Order of two Bloch levels at A in a tetragonal lattice with space group P4/m

A particle in the infinite continuum has H = −∇² + V, with

V = −0.3 C₁ + 0.2 C₂
C₁ = cos x + cos y
C₂ = cos(2x + y) cos z + cos(x − 2y) cos z

The coordinates are the phases bᵢ·r of the cell's reciprocal basis, so ∇² = ∂x² + ∂y² + 1.5∂z², with energies in units of ħ²b₁²/2m. Reciprocal vectors G = (h, j, l) have integer entries, and |G|² = h² + j² + 1.5l².

At Bloch vector k = (1/2, 1/2, 1/2), sector A is even under (x, y, z) → (−y, x, z), and odd under (y, −x, −z). Sector B is even under (−y, x, −z) and (y, −x, z). Bound their lowest levels, E_A and E_B, and Δ = E_B − E_A.

Bounds are rounded outwards (lower ones down, upper ones up), and each term in a sum's upper bound is rounded up. Percentages, and bounds on Δ for this V, come from the printed numbers.

Term by term, V ≥ v = −(0.3×2 + 0.2×2) = −1.

Sector A has symmetrized waves of kinetic energy 0.875, 2.875, 2.875, …, of which ten are needed.

function | kinetic energy t | mean square
f₁ = cos(x/2) cos(y/2) sin(z/2) | 0.875 | 1/8
f₂ = cos(3x/2 + y/2) sin(z/2) + cos(x/2 − 3y/2) sin(z/2) | 2.875 | 1/2
f₃ = cos(3x/2 − y/2) sin(z/2) + cos(x/2 + 3y/2) sin(z/2) | 2.875 | 1/2
f₄ = cos(3x/2) cos(3y/2) sin(z/2) | 4.875 | 1/8
f₅ = cos(3x/2 + y/2) sin(3z/2) + cos(x/2 − 3y/2) sin(3z/2) | 5.875 | 1/2
f₆ = cos(5x/2 + y/2) sin(z/2) + cos(x/2 − 5y/2) sin(z/2) | 6.875 | 1/2
f₇ = cos(3x/2) cos(3y/2) sin(3z/2) | 7.875 | 1/8
f₈ = cos(5x/2 + 3y/2) sin(z/2) + cos(3x/2 − 5y/2) sin(z/2) | 8.875 | 1/2
f₉ = cos(5x/2 + y/2) sin(3z/2) + cos(x/2 − 5y/2) sin(3z/2) | 9.875 | 1/2
f₁₀ = cos(5x/2 + 3y/2) sin(3z/2) + cos(3x/2 − 5y/2) sin(3z/2) | 11.875 | 1/2

C₁f₁ = f₁ + (1/4) f₂ + (1/4) f₃
C₂f₁ = −(1/8) f₂ − (1/4) f₄ + (1/8) f₅ − (1/8) f₆ + (1/4) f₇ − (1/8) f₈ + (1/8) f₉ + (1/8) f₁₀
Vf₁ = −0.3 f₁ − 0.1 f₂ − 0.075 f₃ − 0.05 f₄ + 0.025 f₅ − 0.025 f₆ + 0.05 f₇ − 0.025 f₈ + 0.025 f₉ + 0.025 f₁₀

So f₁ has energy θ = 0.875 − 0.3 = 0.575, and squared couplings (after normalization) w₂ = 0.1²×4 = 0.04, w₃ = 0.075²×4 = 0.0225, w₄ = 0.05² = 0.0025, w₅ = 0.025²×4 = 0.0025, w₆ = 0.025²×4 = 0.0025, w₇ = 0.05² = 0.0025, w₈ = 0.025²×4 = 0.0025, w₉ = 0.025²×4 = 0.0025 and w₁₀ = 0.025²×4 = 0.0025. Orthogonal to f₁, H ≥ t + v ≥ 2.875 − 1 = 1.875. By the Schur complement, any E below 1.875 with Σ w/(t + v − E) ≤ θ − E is a lower bound. At E = 0.525 the sum is 0.0625/1.35 + 0.0025/3.35 + 0.0025/4.35 + 0.0025/5.35 + 0.0025/6.35 + 0.0025/7.35 + 0.0025/8.35 + 0.0025/10.35 ≤ 0.0463 + 0.0008 + 0.0006 + 0.0005 + 0.0004 + 0.0004 + 0.0003 + 0.0003 = 0.0496, and θ − E = 0.05, so E_A ≥ 0.525. Temple's inequality, with variance Σw = 0.08 and the second level at least 1.875, gives 0.575 − 0.08/1.3 ≥ 0.513. V averages 0 in f₂, so f₁ + u f₂ has energy (0.575 − 0.8 u + 11.5 u²)/(1 + 4 u²), and u = 0.043 gives E_A ≤ 0.558.

Sector B starts at t = 0.875, 2.875, 2.875, …, of which ten are needed.

function | t | mean square
g₁ = cos(x/2) cos(y/2) cos(z/2) | 0.875 | 1/8
g₂ = cos(3x/2 + y/2) cos(z/2) + cos(x/2 − 3y/2) cos(z/2) | 2.875 | 1/2
g₃ = cos(3x/2 − y/2) cos(z/2) + cos(x/2 + 3y/2) cos(z/2) | 2.875 | 1/2
g₄ = cos(3x/2) cos(3y/2) cos(z/2) | 4.875 | 1/8
g₅ = cos(3x/2 + y/2) cos(3z/2) + cos(x/2 − 3y/2) cos(3z/2) | 5.875 | 1/2
g₆ = cos(5x/2 + y/2) cos(z/2) + cos(x/2 − 5y/2) cos(z/2) | 6.875 | 1/2
g₇ = cos(3x/2) cos(3y/2) cos(3z/2) | 7.875 | 1/8
g₈ = cos(5x/2 + 3y/2) cos(z/2) + cos(3x/2 − 5y/2) cos(z/2) | 8.875 | 1/2
g₉ = cos(5x/2 + y/2) cos(3z/2) + cos(x/2 − 5y/2) cos(3z/2) | 9.875 | 1/2
g₁₀ = cos(5x/2 + 3y/2) cos(3z/2) + cos(3x/2 − 5y/2) cos(3z/2) | 11.875 | 1/2

C₁g₁ = g₁ + (1/4) g₂ + (1/4) g₃
C₂g₁ = (1/8) g₂ + (1/4) g₄ + (1/8) g₅ + (1/8) g₆ + (1/4) g₇ + (1/8) g₈ + (1/8) g₉ + (1/8) g₁₀
Vg₁ = −0.3 g₁ − 0.05 g₂ − 0.075 g₃ + 0.05 g₄ + 0.025 g₅ + 0.025 g₆ + 0.05 g₇ + 0.025 g₈ + 0.025 g₉ + 0.025 g₁₀

Here θ = 0.875 − 0.3 = 0.575, and w₂ = 0.05²×4 = 0.01, w₃ = 0.075²×4 = 0.0225, w₄ = 0.05² = 0.0025, w₅ = 0.025²×4 = 0.0025, w₆ = 0.025²×4 = 0.0025, w₇ = 0.05² = 0.0025, w₈ = 0.025²×4 = 0.0025, w₉ = 0.025²×4 = 0.0025 and w₁₀ = 0.025²×4 = 0.0025. E must stay below 2.875 − 1 = 1.875. At E = 0.547 the sum is 0.0325/1.328 + 0.0025/3.328 + 0.0025/4.328 + 0.0025/5.328 + 0.0025/6.328 + 0.0025/7.328 + 0.0025/8.328 + 0.0025/10.328 ≤ 0.0245 + 0.0008 + 0.0006 + 0.0005 + 0.0004 + 0.0004 + 0.0004 + 0.0003 = 0.0279, and θ − E = 0.028, so E_B ≥ 0.547. Temple's inequality, with variance Σw = 0.05, gives 0.575 − 0.05/1.3 ≥ 0.536. V averages 0.1 in g₃, so g₁ + u g₃ has energy (0.575 − 0.6 u + 11.9 u²)/(1 + 4 u²), and u = 0.031 gives E_B ≤ 0.566.

So far −0.011 ≤ Δ ≤ 0.041, which leaves the order open. Now let P project on a sector's n functions of least kinetic energy, listed above or not. Ritz's upper bound ignores the rest. Schur's lower bound keeps the couplings to them, but lowers V to −1 among them. Aronszajn's lowers W = V + 1 ≥ 0 to WP(PWP)⁻¹PW, and also bounds the second level, which Temple's inequality needs.

sector | n | Ritz (upper) | Schur | Aronszajn | Temple | (upper − best lower)/splitting | time
A | 1 | 0.575 | 0.525 | 0.528 | 0.513 | 292% | 4 ms
A | 3 | 0.5459 | 0.5415 | 0.5416 | 0.5352 | 27% | 5 ms
A | 7 | 0.5442 | 0.5419 | 0.5419 | 0.5370 | 14% | 5 ms
A | 19 | 0.542173 | 0.542159 | 0.542159 | 0.542090 | 0.087% | 6 ms
A | 46 | 0.54216042 | 0.54216031 | 0.54216031 | 0.54215930 | 0.00068% | 12 ms
B | 1 | 0.575 | 0.547 | 0.548 | 0.536 | 168% | 4 ms
B | 3 | 0.5605 | 0.5579 | 0.5579 | 0.5533 | 16% | 5 ms
B | 7 | 0.5598 | 0.5580 | 0.5580 | 0.5541 | 11% | 5 ms
B | 19 | 0.5582518 | 0.5582448 | 0.5582448 | 0.5582100 | 0.044% | 5 ms
B | 46 | 0.55824539 | 0.55824531 | 0.55824531 | 0.55824463 | 0.00050% | 11 ms

Hence 0.01608489 ≤ Δ ≤ 0.01608508, and A is lower. Among all the levels at this k (uncertified), E_A is band 1 and E_B is band 2.

First-order perturbation theory gives Δ = 0, missing the splitting. Second order gives 0.575 − 0.0625/2 − 0.0025/4 − 0.0025/5 − 0.0025/6 − 0.0025/7 − 0.0025/8 − 0.0025/9 − 0.0025/11 ≈ 0.54103 for A, which is provably too low, by about 7.0% of |Δ|. For B it gives 0.575 − 0.0325/2 − 0.0025/4 − 0.0025/5 − 0.0025/6 − 0.0025/7 − 0.0025/8 − 0.0025/9 − 0.0025/11 ≈ 0.55603, which is provably too low, by about 14% of |Δ|.

By Hellmann–Feynman, ⟨C⟩ is a level's slope in that term's amplitude. The means in the converged states are uncertified.

term | mean in f₁ | in state A | in g₁ | in state B
C₁ | 1 | 1.16 | 1 | 1.11
C₂ | 0 | −0.08 | 0 | 0.0009

Removing any one term leaves a proved |Δ| ≤ 0.000001.